Heat-bath dynamics of the paths of a 3-state Markov chain

A doubly infinite sequence of the letters a, b, c is a stationary Markov chain, whose transition matrix is [[2,1,3], [4,1,1], [3,1,2]]/6. At rate 1 each site is redrawn given all the others. Bound the generator's gap Δ in equilibrium.

All bounds are rounded outwards (lower ones down, upper ones up). The percentage width comes from the printed bounds, as does the percentage after “at least”, which is rounded down.

Minus the generator is H = Σhᵢ, with projectors hᵢ = 1 − (conditional average over site i). In each context, with a dot for that site, the odds of a:b:c are
4:4:9 in a·a
2:1:3 in a·b
6:1:6 in a·c
8:4:3 in b·a
4:1:1 in b·b
12:1:2 in b·c
3:2:3 in c·a
3:1:2 in c·b
9:1:4 in c·c

Path coupling gives Δ ≥ κ if a one-site difference between two copies always heals faster, by κ, than it spreads. The difference heals at rate 1, and spreads at the total variation by which it shifts a neighbour's law. When the site beyond is a, b, c, that is:
difference | left | right | worst total
a/b | 5/51, 2/15, 1/8 | 28/85, 1/3, 22/65 | 92/195
a/c | 50/221, 4/15, 15/56 | 21/136, 1/6, 33/182 | 327/728
b/c | 5/39, 2/15, 1/7 | 7/40, 1/6, 11/70 | 89/280
So κ = 1 − 92/195 = 103/195.

On 2 free sites (in parentheses) between fixed ones, the slowest blocks of H are
b(aa,ab,ac,ba,bb,bc,ca,cb,cc)b: [[34,−5,−15,−8,0,0,−6,0,0], [−10,35,−15,0,−5,0,0,−5,0], [−10,−5,21,0,0,−2,0,0,−4], [−16,0,0,32,−5,−5,−6,0,0], [0,−20,0,−20,50,−5,0,−5,0], [0,0,−24,−20,−5,53,0,0,−4], [−16,0,0,−8,0,0,39,−5,−10], [0,−20,0,0,−5,0,−15,50,−10], [0,0,−24,0,0,−2,−15,−5,46]]/30, characteristic polynomial x(x − 1)²(x − 2)⁴(90x² − 180x + 83), eigenvalues 0, (30 − √70)/30, 1 (×2), (30 + √70)/30, 2 (×4)
b(aa,ab,ac,ba,bb,bc,ca,cb,cc)c: characteristic polynomial x(x − 1)²(x − 2)⁴(140x² − 280x + 129), eigenvalues 0, (70 − √385)/70, 1 (×2), (70 + √385)/70, 2 (×4)
c(aa,ab,ac,ba,bb,bc,ca,cb,cc)c: eigenvalues 0, 0.725, 1 (×2), 1.27, 2 (×4)

A short certificate, checked exactly, is M = {h₁,h₂} + ΣᵢΣ_P aᵢ(P) Pᵢ ≥ 0, where h = ΣP, with one projector P for each context:
context | a₁, a₂ | 1 − Σa
a·a, b·c, c·b | 0.25, 0.28 | 0.47
a·b, a·c | 0.24, 0.29 | 0.47
b·a, b·b, c·a | 0.3, 0.23 | 0.47
c·c | 0.28, 0.25 | 0.47
The anticommutators have total weight 1 at distance 1, as in H², and farther terms commute and have products ≥ 0. So the translates of M add up to at most H² − 0.47H, and Δ ≥ 0.47.

The transfer matrix on a, b, c is [[2,1,3], [4,1,1], [3,1,2]]/6. From (6x + 1)x(x − 1) = 0 its top eigenvalue is 1, with left vector (19, 7, 16) and right (1, 1, 1). So P(aa) = 19/126, P(ab) = 19/252, P(ac) = 19/84, P(ba) = 1/9, P(bb) = 1/36, P(bc) = 1/36, P(ca) = 4/21, P(cb) = 4/63, P(cc) = 8/63.

Upper bounds. A test function Σₓe^(ikx)uₓ gives Δ ≤ f/S, its Dirichlet form over its variance, per site. Below, [w] is 1 where the string w occurs and 0 elsewhere. For u = [a] at k = π, f sums probability × rate × |change|² over one direction of each move that contributes: a(b→a)a 19/378 × 4/17 × 1; a(b→a)b 19/1512 × 1/3 × 1; a(b→a)c 19/1512 × 6/13 × 1; a(c→a)a 19/168 × 4/17 × 1; a(c→a)b 19/504 × 1/3 × 1; a(c→a)c 19/252 × 6/13 × 1; b(b→a)a 1/54 × 8/15 × 1; b(b→a)b 1/216 × 2/3 × 1; b(b→a)c 1/216 × 4/5 × 1; b(c→a)a 1/72 × 8/15 × 1; b(c→a)b 1/216 × 2/3 × 1; b(c→a)c 1/108 × 4/5 × 1; c(b→a)a 8/189 × 3/8 × 1; c(b→a)b 2/189 × 1/2 × 1; c(b→a)c 2/189 × 9/14 × 1; c(c→a)a 4/63 × 3/8 × 1; c(c→a)b 4/189 × 1/2 × 1; c(c→a)c 8/189 × 9/14 × 1. S is the Fourier sum of the covariances at all distances, and both come from unrounded values. The best few distinct bounds from each length of string, with k the best multiple of π/2 or π/3 for each u:
u | mean | covariance at distance 0, 1, … | k | S | f | Δ ≤
[a] | 19/42 | 437/1764, −95/1764, 95/10584 | π | 95/252 | 0.220 | 0.584
[c] | 8/21 | 104/441, −8/441, 4/1323 | π | 88/315 | 0.2197 | 0.787
[a] − [b] | 2/7 | 79/147, −79/882, 79/5292 | π | 79/105 | 0.4855 | 0.646
[a] − [c] | 1/14 | 487/588, −127/882, 127/5292 | π | 493/420 | 0.747 | 0.637
[ac] | 19/84 | 1235/7056, −361/7056, 19/3528 | π | 209/720 | 0.268 | 0.924
[ca] | 4/21 | 68/441, −16/441, 5/441 | π | 16/63 | 0.2412 | 0.950
[aca] | 19/168 | 0.100, −361/28224, 437/28224 | π | 95/576 | 0.169 | 1.03
[cac] | 2/21 | 38/441, −4/441, 13/882 | π | 43/315 | 0.156 | 1.15
Optimizing u on 2, 3, 4, 5 sites (6, 18, 54, 162 parameters, 0.09 s) gives Δ ≤ 0.58306, 0.582896, 0.582895, 0.582895 at k = π.

Lower bounds. Let εₘ be the least nonzero level of m consecutive terms with the worst fixed boundary. Terms more than 1 apart commute, so their products are ≥ 0, and ‖h‖ ≤ 1. Squaring the block and adding its translates, as Knabe did, then gives Δ ≥ (mεₘ − 1)/(m − 1). Gosset and Mozgunov's weights j(m + 1 − j) on the terms give (35/32)(ε₅ − 1/7) at m = 5. More flexibly, a semidefinite program makes Σᵢⱼhᵢhⱼ/(m − |i − j|) − γΣhᵢ/m + Y⊗1 − 1⊗Y ≥ 0 on the block, where Y acts on the excited states of m − 1 terms, within each class of strings that they connect. Over all translates Y cancels and only distant products are missing, so H² ≥ γH and Δ ≥ γ.
m | largest matrix | εₘ ≥ | that boundary | Knabe | Gosset–Mozgunov | unknowns in Y | γ | seconds
2 | 9 | 0.7196 | b…c | 0.4392 | 0.4392 | 27 | 0.5807 | 0.03
3 | 27 | 0.6587 | b…c | 0.488 | 0.498 | 324 | 0.58273 | 0.1
4 | 81 | 0.6320 | b…c | 0.509 | 18/35 | 3159 | 0.582891 | 10
5 | 243 | 0.6172 | b…c | 0.5215 | 0.518 | – | not run | 0.4

What mattered at m = 3. Each version of that inequality is limited by a worst block state (uncertified), whose products at distance 0, 1, … add up to about the best γ, in units of its energy. With Y = 0 it has 27, 50, 23% of its energy on successive terms, whereas Y forces equal shares.
version | % of its energy in the leading contexts | products by distance | γ
Y = 0 | a·c: 23, b·a: 20, a·a: 18, c·c: 13, the rest: 26 | 1.000, −0.512, 0.0002 | 0.488
no products beyond distance 1 | a·a: 20, a·c: 18, c·a: 17, c·c: 15, the rest: 30 | 1.000, −0.419 | 0.5808
full | c·a: 19, a·c: 18, a·a: 17, c·c: 15, the rest: 31 | 1.000, −0.418, 0.0003 | 0.58273

So 0.582891 ≤ Δ ≤ 0.582895, a width of under 0.001% of the upper bound. The level ε₅ exceeds Δ by at least 5.8%.